Power iteration with two-sided bounds for two bosons and an impurity on a triangle

The bonds ⟨ij⟩ are 1–2, 1–3, 2–3. Two bosons hop with amplitude −t and an impurity with −t′. Two bosons on one site have energy U, and each boson on the impurity's site adds V. Enclose the lowest eigenvalue E₀ for
  (a) t = 2; t′ = 2; U = 12; V = −1
  (b) t = 3; t′ = 1; U = 2; V = −2
  (c) t = 3; t′ = 1; U = 8; V = −1
  (d) t = 1; t′ = 2; U = 2; V = −4

Bounds are rounded outwards (lower ones down, upper ones up). Percentages come from the rounded numbers as printed.

(a) Let ψ depend on the particles' sites, in the order named. No off-diagonal element is positive, so by Perron–Frobenius some ground state is nonnegative and has every symmetry. Up to the site permutations (1 2 3) and (1 2), and exchanging the bosons, the amplitudes (with their weights) are ψ₁ on [1,1,1] (3), ψ₂ on [1,1,2] (6), ψ₃ on [1,2,1] (12), ψ₄ on [1,2,3] (6). The weight w counts the configurations that share an amplitude. H is symmetric for the squared norm Σ wψ², and ⟨H⟩ = Σ wψ(Hψ)/Σ wψ². On the amplitudes, H acts as
  (Hψ)₁ = 10ψ₁ − 4ψ₂ − 8ψ₃
  (Hψ)₂ = −2ψ₁ + 10ψ₂ − 4ψ₃ − 4ψ₄
  (Hψ)₃ = −2ψ₁ − 2ψ₂ − 5ψ₃ − 4ψ₄
  (Hψ)₄ = −4ψ₂ − 8ψ₃

For any positive ψ, E₀ lies between the least and the greatest ratio Hψ/ψ (Collatz–Wielandt), taken entry by entry. A well-chosen constant minus H amplifies the ground state. Apply 10 − H repeatedly, removing common factors. Each row gives valid bounds, rounded outwards, with the first entry that sets each, and the best are kept:
ψ | Hψ | least ratio | greatest ratio
(1, 1, 1, 1) | (−2, 0, −13, −12) | −13.0000 (ψ₃) | 0.0000 (ψ₂)
(12, 10, 23, 22) | (−104, −104, −247, −224) | −10.7392 (ψ₃) | −8.6666 (ψ₁)
(224, 204, 477, 444) | (−2392, −2092, −5017, −4632) | −10.6786 (ψ₁) | −10.2549 (ψ₂)
The last ψ has ⟨H⟩ = −45224988/4313388 ≤ −10.4847.

Hence −10.6786 ≤ E₀ ≤ −10.4847, a gap of 2.0% of the trial energy's depth below the best unsymmetrized configuration (at −1). Numerically (uncertified) E₀ ≈ −10.4851, so the lower bound has over 99% of the slack.

(b) Now
  (Hψ)₁ = −2ψ₁ − 2ψ₂ − 12ψ₃
  (Hψ)₂ = −ψ₁ + ψ₂ − 6ψ₃ − 6ψ₄
  (Hψ)₃ = −3ψ₁ − 3ψ₂ − 6ψ₃ − 4ψ₄
  (Hψ)₄ = −6ψ₂ − 8ψ₃

Apply 1 − H repeatedly:
ψ | Hψ | least ratio | greatest ratio
(1, 1, 1, 1) | (−16, −12, −16, −14) | −16.0000 (ψ₁) | −12.0000 (ψ₂)
(17, 13, 17, 15) | (−264, −196, −252, −214) | −15.5295 (ψ₁) | −14.2666 (ψ₄)
(281, 209, 269, 229) | (−4208, −3060, −4000, −3406) | −14.9751 (ψ₁) | −14.6411 (ψ₂)
The last ψ has ⟨H⟩ = −24976428/1681947 ≤ −14.8497.

Hence −14.9751 ≤ E₀ ≤ −14.8497, a gap of 0.98% of the trial energy's depth below the best unsymmetrized configuration (at −2). Numerically E₀ ≈ −14.8503, so the lower bound has over 99% of the slack.

(c) Now
  (Hψ)₁ = 6ψ₁ − 2ψ₂ − 12ψ₃
  (Hψ)₂ = −ψ₁ + 7ψ₂ − 6ψ₃ − 6ψ₄
  (Hψ)₃ = −3ψ₁ − 3ψ₂ − 5ψ₃ − 4ψ₄
  (Hψ)₄ = −6ψ₂ − 8ψ₃

Apply 8 − H repeatedly:
ψ | Hψ | least ratio | greatest ratio
(1, 1, 1, 1) | (−8, −6, −15, −14) | −15.0000 (ψ₃) | −6.0000 (ψ₂)
(16, 14, 23, 22) | (−208, −188, −293, −268) | −13.4286 (ψ₂) | −12.1818 (ψ₄)
(112, 100, 159, 148) | (−1436, −1254, −2023, −1872) | −12.8215 (ψ₁) | −12.5400 (ψ₂)
The last ψ has ⟨H⟩ = (−482496 − 752400 − 3859884 − 1662336)/(37632 + 60000 + 303372 + 131424) ≤ −12.6911.

Hence −12.8215 ≤ E₀ ≤ −12.6911, a gap of 1.1% of the trial energy's depth below the best unsymmetrized configuration (at −1). Numerically E₀ ≈ −12.6914, so the lower bound has over 99% of the slack.

(d) Now
  (Hψ)₁ = −6ψ₁ − 4ψ₂ − 4ψ₃
  (Hψ)₂ = −2ψ₁ − 2ψ₃ − 2ψ₄
  (Hψ)₃ = −ψ₁ − ψ₂ − 7ψ₃ − 3ψ₄
  (Hψ)₄ = −2ψ₂ − 6ψ₃

Apply −1 − H repeatedly:
ψ | Hψ | least ratio | greatest ratio
(1, 1, 1, 1) | (−14, −6, −12, −8) | −14.0000 (ψ₁) | −6.0000 (ψ₂)
(13, 5, 11, 7) | (−142, −62, −116, −76) | −12.4000 (ψ₂) | −10.5454 (ψ₃)
(43, 19, 35, 23) | (−474, −202, −376, −248) | −11.0233 (ψ₁) | −10.6315 (ψ₂)
(431, 183, 341, 225) | (−4682, −1994, −3676, −2412) | −10.8962 (ψ₂) | −10.7200 (ψ₄)
The last ψ has ⟨H⟩ = −26541630/2457339 ≤ −10.8009.

Hence −10.8962 ≤ E₀ ≤ −10.8009, a gap of 2.0% of the trial energy's depth below the best unsymmetrized configuration (at −6). Numerically E₀ ≈ −10.8014, so the lower bound has over 99% of the slack.